Onsager's lower bound for Kr⁹⁺

Kr⁹⁺ (cobalt-like krypton) has 27 electrons and a fixed nucleus, with H = Σᵢ(−½∇ᵢ² − 36/rᵢ) + W (continuum, nonrelativistic, atomic units), where W sums 1/rᵢⱼ over 351 pairs. Bound its lowest energy E by replacing W with a one-electron potential.

Bounds are rounded outwards (lower ones down, upper ones up). Gaps and percentages come from the printed numbers.

The Hartree–Fock determinant [Ar] 3d⁹ ²D gives E ≤ −2725.5. Its repulsion, 888.7, is a spherical Hartree energy of 977.6 less X = 88.9 for exchange and self-interaction. Dropping W leaves hydrogenic shells with 2, 8 and 17 electrons, so E ≥ −36²(2/2 + 8/8 + 17/18) = −3816.0.

Smear each electron into a unit cloud ∝ exp(−|x − xᵢ|²/s²). By Newton's theorem two clouds repel by at most 1/rᵢⱼ, and the 27 clouds minus any screening charge σ have positive Coulomb energy, a square that we drop. If σ is a sum of Gaussians with charges q and radii a,

W ≥ Σᵢu(rᵢ) − D,  u(r) = Σq erf(r/√(a² + s²))/r − 1/(√(2π)s),  D = ΣΣqq′/√(π(a² + a′²)).

The electrons are now independent, so E is at least the sum of the 27 lowest levels of −½∇² − 36/r + u, less D. One Gaussian, with q = 23.9, a = 0.28 and s = 0.1, makes u = 23.9 erf(r/√0.0884)/r − 1/(0.1√(2π)) and D = 23.9²/(0.28√(2π)) ≤ 813.86. Sturm counts bound the levels from below, per electron: 1s² −562.07, 2s² −85.16, 2p⁶ −82.58, 3s² −21.27, 3p⁶ −19.12, 3d⁹ −14.26, so E ≥ −2075.54 − 813.86 ≥ −2889.4.

Mean radii run from 0.042 to 0.53, so let each electron take, at each r, the allowed s that makes u largest. Each row refits the parameters (the first four rows start from the later ones), and its gap is measured from −2725.5.

Gaussians in σ | total charge | allowed widths | E ≥ | gap | gap/X | seconds
1 | 23.9 | 0.1 | −2889.4 | 163.9 | 1.84 | 0.8
4 | 26.9 | 0.085 | −2860.8 | 135.3 | 1.52 | 0.6
3 | 26.8 | 0.054, 0.15 | −2823.6 | 98.1 | 1.10 | 0.6
3 | 26.9 | 0.041, 0.079, 0.17 | −2815.8 | 90.3 | 1.02 | 0.7
1 | 22.6 | all | −2857.5 | 132.0 | 1.48 | 0.4
2 | 26.2 | all | −2809.8 | 84.3 | 0.948 | 0.6
3 | 26.7 | all | −2807.1 | 81.6 | 0.918 | 2
4 | 26.9 | all | −2806.9 | 81.4 | 0.916 | 2

Of the first row's gap, more Gaussians alone remove 17%, free widths alone 19%, and both 50%.

With the single width 0.085, (q, a) = (1.2, 0.086), (6.9, 0.14), (10.3, 0.38), (8.5, 0.54) gives D ≤ 887.09 and, per electron, the lower bounds 1s² −548.59, 2s² −80.54, 2p⁶ −76.15, 3s² −19.48, 3p⁶ −17.36, 3d⁹ −12.82, so E ≥ −1973.66 − 887.09 ≥ −2860.8.

The last row's (q, a) = (1.8, 0.042), (6.2, 0.13), (10.3, 0.35), (8.6, 0.58) gives D ≤ 943.87 (the unrounded sum of self-energies near 30.8, 118, 121, 50.9 and cross terms near 92.2, 59.3, 30.0, 193, 101, 148). At a few radii, with one term for each Gaussian and the smeared electron's self-energy last, adding the terms as rounded:

r | best s | u(r) | screened charge 36 − ru
0.02 | 0.029 | 38 + 52 + 33 + 17 − 14 = 126 | 33.5
0.05 | 0.037 | 28.6 + 49.5 + 32.8 + 16.7 − 10.8 = 116.8 | 30.2
0.1 | 0.054 | 17.3 + 42.5 + 32.0 + 16.5 − 7.4 = 100.9 | 25.9
0.2 | 0.087 | 9.0 + 28.8 + 29.2 + 15.9 − 4.6 = 78.3 | 20.3
0.5 | 0.18 | 3.60 + 12.38 + 19.11 + 13.00 − 2.22 = 45.87 | 13.1
1 | 0.40 | 1.80 + 6.20 + 10.22 + 8.22 − 1.00 = 25.44 | 10.6

Its lowest levels, beside those of the bare nucleus:

subshell | electrons | −36²/2n² | level ≥ | running sum
1s | 2 | −648 | −528.88 | −1057.76
2s | 2 | −162 | −76.83 | −1211.42
2p | 6 | −162 | −71.03 | −1637.60
3s | 2 | −72.0 | −17.38 | −1672.36
3p | 6 | −72.0 | −15.18 | −1763.44
3d | 9 | −72.0 | −11.06 | −1862.98

So E ≥ −1862.98 − 943.87 ≥ −2806.9, and the gap of 81.4 is 3.0% of the upper bound's size and 9.2% of the repulsion. Deleting each Gaussian in turn, without refitting, costs 33, 158, 148 and 57.

Evaluating each step in the determinant splits the gap (uncertified):

source | first row | last row
smearing | 82.0 | 36.0
square: clouds about their spherical mean | 52.2 | 44.1
square: that mean minus σ | 22.1 | 0.3
the rest: orbital relaxation, mesh and rounding | 7.6 | 1.0

The hole energy, u minus the potential of σ, stands in for exchange. Per electron:

orbital | ⟨r⟩ | s there | exchange | hole energy | ratio
1s | 0.042 | 0.034 | −12.2 | −18.5 | 1.5
2s | 0.19 | 0.083 | −4.54 | −8.03 | 1.8
2p | 0.16 | 0.073 | −4.42 | −8.91 | 2.0
3s | 0.53 | 0.19 | −1.96 | −3.53 | 1.8
3p | 0.53 | 0.19 | −1.81 | −3.57 | 2.0
3d | 0.52 | 0.19 | −1.56 | −3.49 | 2.2

Summed over the determinant's electrons, hole energies overshoot exchange by 13, 34 and 31 in shells n = 1, 2 and 3. The gap is 8.1 times the 3d orbital's binding energy, 10.1, far too coarse for ionization energies.